Contact forces on a line: energy bounds for AABBC with masses 2 : 1 : 6

Particles on a continuous line, at zero total momentum, have H = Σpᵢ²/2mᵢ − Σgᵢⱼ δ(xᵢ − xⱼ), with ħ = 1, masses m_A = 2, m_B = 1 and m_C = 6, and couplings g_AA = 3, g_AB = 2, g_AC = 1, g_BB = 2 and g_BC = 2. Like particles are bosons. Bound the bottom E of the spectrum of AABBC, and test its stability.

Bounds given as decimals are rounded outwards (lower ones down, upper ones up), and decimal values of ε down. Percentages come from the printed numbers.

Pairs. If the kinetic energy is shared out as Σaᵢⱼpᵢⱼ², with pᵢⱼ conjugate to xᵢ − xⱼ, each attractive pair contributes at least −g²/4a. With μ the reduced mass, the naive a = 1/(8μ) drops the pairs' overall motion, and Hall and Post's a = (mᵢ + mⱼ)/(2μΣm) does not. Their optimized version also mixes spectators' momenta into each pᵢⱼ (particles are numbered alphabetically). Percentages are gaps to the best upper bound, relative to its size.
The attractive pairs AA, AB, AC, BB and BC get a = (1/8, 3/16, 1/12, 1/4, 7/48) and E ≥ −18 + 4 × (−16/3) + 2 × (−3) − 4 + 2 × (−48/7) = −1324/21 (107%), or a = (1/6, 3/16, 2/9, 1/6, 49/144) and E ≥ −27/2 + 4 × (−16/3) + 2 × (−9/8) − 6 + 2 × (−144/49) ≥ −48.97 (61%). With p₁₂ = (p₁ − p₂)/2, p₁₃ = (p₁ − p₃)/2 + (13/76)p₂ + (5/38)p₄ + (9/76)p₅, p₁₅ = (p₁ − p₅)/2 − (1/48)p₂ − (5/48)(p₃ + p₄), p₃₄ = (p₃ − p₄)/2 and p₃₅ = (p₃ − p₅)/2 − (7/33)(p₁ + p₂) − (5/22)p₄, the shares can be a = (0.32632, 0.26773, 0.10653, 0.30915, 0.24924), rounded down, and E ≥ −37.79 (24%).

Orderings. Cut space into the orderings of the particles, and split each contact's g into shares y and y′ for the two orderings that meet there. In one ordering, give the particles numbers u that step up by y from left to right. Completing the squares |∂ᵢΨ + 2mᵢuᵢΨ|², with Σmu shifted to 0, absorbs those shares and leaves the energy ε = −2[Σmu² − (Σmu)²/Σm], so E ≥ min ε. One choice is y = g/2. Another is Barta's, 2mᵢuᵢ = −∂ᵢ ln ψ for ψ = exp(−Σκᵢⱼ|xᵢ − xⱼ|) with κ = μg, and then ε is ψ's local energy. Mirror images are counted together.
Here κ = 3 (AA), 4/3 (AB), 3/2 (AC), 1 (BB) and 12/7 (BC).
ordering | ε for y = g/2 | 2mu from ψ | its ε
AABBC | −73 | −43/6, −7/6, −1/21, 41/21, 45/7 | −18.54
AABCB | −293/6 | −43/6, −7/6, −1/21, 3, 113/21 | −28.41
AACBB | −79/3 | −43/6, −7/6, −3/7, 71/21, 113/21 | −33.39
ABABC | −172/3 | −43/6, −19/7, 3/2, 41/21, 45/7 | −22.44
ABACB | −611/24 | −43/6, −19/7, 3/2, 3, 113/21 | −32.32
ABBAC | −43 | −43/6, −19/7, −5/7, 25/6, 45/7 | −24.57
ABBCA | −109/3 | −43/6, −19/7, −5/7, 24/7, 43/6 | −30.60
ABCAB | −539/24 | −43/6, −19/7, 0, 9/2, 113/21 | −36.07
ABCBA | −36 | −43/6, −19/7, 0, 19/7, 43/6 | −33.05
ACABB | −49/3 | −43/6, −24/7, 11/6, 71/21, 113/21 | −34.86
ACBAB | −173/6 | −43/6, −24/7, 5/7, 9/2, 113/21 | −33.62
BAABC | −497/8 | −113/21, −9/2, 3/2, 41/21, 45/7 | −25.46
BAACB | −173/6 | −113/21, −9/2, 3/2, 3, 113/21 | −35.33
BABAC | −209/6 | −113/21, −9/2, −5/7, 25/6, 45/7 | −27.58
BACAB | −11 | −113/21, −9/2, 0, 9/2, 113/21 | −39.08
BBAAC | −43 | −113/21, −71/21, −11/6, 25/6, 45/7 | −28.82
Halving is limited by AABBC, where u = (0, 3/2, 5/2, 7/2, 9/2) and E ≥ −2[289/2 − 36²/12] = −73 (139%). Barta's choice is limited by BACAB, and gives E ≥ −39.08 (28%).

Best shares. Maximizing min ε, with y + y′ ≥ g at each contact, is a convex problem, whose solution is rounded here. The last column compares its multipliers with the orderings' probabilities in the best one-term trial state, each rounded so that they add up to 1.
ordering | y | ε | probability
AABBC | 1.5, 0.497, 1, 0.024 | −30.75 | 0.037 / 0.052
AABCB | 1.5, 0.455, 0.473, 1.976 | −30.76 | 0.077 / 0.080
AACBB | 1.5, 0.301, 1.527, 1 | −30.77 | 0.095 / 0.088
ABABC | 0.685, 1.503, 0.695, 0.028 | −30.79 | 0.037 / 0.048
ABACB | 0.666, 1.545, 0.074, 1.972 | −30.76 | 0.076 / 0.074
ABBAC | 0.649, 1, 1.305, −0.171 | −30.76 | 0.034 / 0.040
ABBCA | 0.562, 1, 0.77, 1.171 | −30.75 | 0.046 / 0.043
ABCAB | 0.574, 1.222, 0.926, 1.472 | −30.77 | 0.078 / 0.069
ABCBA | 0.528, 1.23, 1.23, 0.528 | −30.78 | 0.027 / 0.024
ACABB | 1.247, 0.699, 1.251, 1 | −30.78 | 0.079 / 0.073
ACBAB | 1.208, 0.778, 0.749, 1.438 | −30.76 | 0.068 / 0.062
BAABC | 1.315, 1.5, 0.64, 0.026 | −30.76 | 0.058 / 0.068
BAACB | 1.334, 1.5, 0.022, 1.974 | −30.75 | 0.115 / 0.105
BABAC | 1.351, 0.866, 1.36, −0.208 | −30.78 | 0.053 / 0.058
BACAB | 1.426, 0.978, 0.978, 1.426 | −30.77 | 0.057 / 0.049
BBAAC | 1, 1.134, 1.5, −0.247 | −30.76 | 0.063 / 0.067
So E ≥ −30.79, and with six decimals in y, E ≥ −30.77 (0.89%, 0.1 s).

Upper bounds. The state exp(−Σ c × gap between neighbours) is continuous if each rate c depends only on the two groups that the gap separates, and an ordering then has weight Π1/c, as does its mirror image.
Barta's ψ has c = 43/6 (A|ABBC), 113/21 (B|AABC), 45/7 (C|AABB), 25/3 (AA|BBC), 415/42 (AB|ABC), 445/42 (AC|ABB), 184/21 (BB|AAC) and 176/21 (BC|AAB), and the weighted mean of its unrounded ε gives E ≤ −30.03. Rates (7.3, 5.1, 7.9, 9.1, 9.9, 11, 8.5, 9.3) give −30.40, and a sum of six such terms gives −30.50 (11 s).

Result. The same method bounds the fragments, whose energies are the break-up thresholds. For the whole cluster, −30.77 ≤ E ≤ −30.50. The thresholds obey E(AABB) ≥ −17.08, E(AABC) ≥ −16.64, E(ABBC) ≥ −13.39 and E(AAB) + E(BC) ≥ −10.77, and the rest are no lower than the last, so AABBC is stable by at least 13.